When do the charges 4 and −5 bind the state (1,1,1)?

An electron in ℝ³ has H = −½Δ − 4/r_A + 5/r_B in atomic units, with A and B fixed R apart. In ξ = (r_A+r_B)/R and η = (r_B−r_A)/R, that state has axial angular momentum m = 1, one node in ξ and one node in η. We enclose the critical distance R* beyond which its energy E is negative.

Bounds are rounded outwards (lower ones down, upper ones up). Gaps and percentages come from the printed bounds, and the last table's shares are rounded down.

Far apart it is A's n = 4 parabolic state with n₁ = 1 and n₂ = 1, and E ≈ −1/2 + 5/R, whose first two terms cancel at R = 10. By scaling, a level once bound stays so as R grows. At zero energy, 2r_Ar_B·H splits into X = −∂(ξ²−1)∂ + 1/(ξ²−1) + Rξ and Y = −∂(1−η²)∂ + 1/(1−η²) − 9Rη. The state is bound exactly when X's second eigenvalue α and Y's second β have α + β < 0.
Put κ² = 2R and x = κ(ξ−1). Expand in Laguerre functions, f = √x e^(−x/2) Σ cₖLₖ⁽¹⁾(x), whose squared norms go as the binomials C(k+1,1). X is the diagonal κ(2k+2) + κ²/2 + ¼, plus D†D with D = x d/dx + ½, minus 0.5κ/(x+2κ). D†D is a sum of squares, Σ ¼C(k+1,1)[k·cₖ₋₁ − (k+2)cₖ₊₁]². The last term is −1/4 plus more squares, since f²x/(x+2κ) is the minimum of (f−d)² + xd²/(2κ) over a second series d with coefficients dₖ. On series Σ (2l+1)uₗPₗ⁽¹⁾(η) of associated Legendre functions, Y has the form Σ C(l+1,2)[(2l+1)(l²+l−9R)uₗ² + 9R(l+2)(uₗ−uₗ₊₁)²]. Dropping squares lowers every eigenvalue, setting coefficients to zero raises it, and the negative pivots of Gaussian elimination count a form's negative eigenvalues. Forms are shown rounded, but their pivots come from the exact ones.

Take κ = 3.9, so R = 7.605, and drop the squares that reach k ≥ 4 or l ≥ 10. X − 24 leaves a tail ≥ 22.6 and
−8.595c₀² − 1.59c₁² + 21.02c₂² + 59.22c₃² + 0.25(2c₁)² + 0.5(c₀ − 3c₂)² + 0.75(2c₁ − 4c₃)² + 0.25(c₀ − d₀)² + 0.5(c₁ − d₁)² + 0.75(c₂ − d₂)² + (c₃ − d₃)² + 0.06410(d₀ − d₁)² + 0.1923(d₁ − d₂)² + 0.3846(d₂ − d₃)²,
with the pivots 0.314 (d₀), −8.04 (c₀), 0.744 (d₁), 2.57 (c₁), 1.27 (d₂), 26.1 (c₂), 1.27 (d₃), 57.2 (c₃), so α ≥ 24. Y + 24 leaves a tail ≥ 65.5 and this matrix:
l | diagonal | to l+1 | pivot
1 | 78 | −205.3 | 78.0
2 | 450 | −821.3 | −90.5
3 | 1512 | −2053 | 8962
4 | 3960 | −4107 | 3490
5 | 8910 | −7187 | 4077
6 | 18018 | −11499 | 5350
7 | 33600 | −17248 | 8884
8 | 58752 | −24640 | 25266
9 | 63590 | – | 39560
With one negative pivot, β ≥ −24, so R* ≥ 7.605.

Take κ = 4.1, so R = 8.405, and zero the coefficients with k ≥ 4 or l ≥ 10. X − 28 leaves the form
−11.40c₀² − 6.39c₁² + 15.02c₂² + 52.82c₃² + 0.25(2c₁)² + 0.5(c₀ − 3c₂)² + 0.75(2c₁ − 4c₃)² + (3c₂)² + 1.25(4c₃)² + 0.25(c₀ − d₀)² + 0.5(c₁ − d₁)² + 0.75(c₂ − d₂)² + (c₃ − d₃)² + 0.06098(d₀ − d₁)² + 0.1829(d₁ − d₂)² + 0.3659(d₂ − d₃)² + 0.6098d₃²,
with the pivots 0.311 (d₀), −10.8 (c₀), 0.732 (d₁), −2.23 (c₁), 1.26 (d₂), 29.0 (c₂), 1.87 (d₃), 101 (c₃), so α < 28. Y + 28 leaves this matrix:
l | diagonal | to l+1 | pivot
1 | 90 | −226.9 | 90.0
2 | 510 | −907.7 | −62.2
3 | 1680 | −2269 | 14924
4 | 4320 | −4539 | 3975
5 | 9570 | −7943 | 4388
6 | 19110 | −12708 | 4731
7 | 35280 | −19063 | 1146
8 | 61200 | −27232 | −255915
9 | 100890 | – | 103788
With 2 negative pivots, β < −28, so R* < 8.405.

With R tuned, longer cuts close in on R*:
Laguerre terms | Legendre terms | R* ≥ | R* < | gap/R* | time
3 | 3 | 3.98 | none | – | 20 ms
3 | 5 | 5.8 | 10.8 | 63% | 20 ms
3 | 7 | 7.22 | 8.13 | 11% | 20 ms
4 | 9 | 7.929 | 7.957 | 0.35% | 30 ms
6 | 11 | 7.95179 | 7.95240 | 0.0077% | 40 ms
9 | 11 | 7.952245 | 7.952314 | 0.00087% | 40 ms
13 | 13 | 7.95230274 | 7.95230289 | 1.9×10⁻⁶% | 80 ms
The estimate 10 was 26% too large.

Past 7.95, separation at E < 0 encloses the energy:
R | E | share of −1/2, at least | large-R series
8.7 | [−0.0234, −0.0233] | 4.6% | 0.0747
10 | [−0.0640, −0.0639] | 12% | 0
13 | [−0.144, −0.143] | 28% | −0.115
16 | [−0.202, −0.201] | 40% | −0.188
24 | [−0.296, −0.295] | 59% | −0.292
40 | [−0.376, −0.375] | 75% | −0.375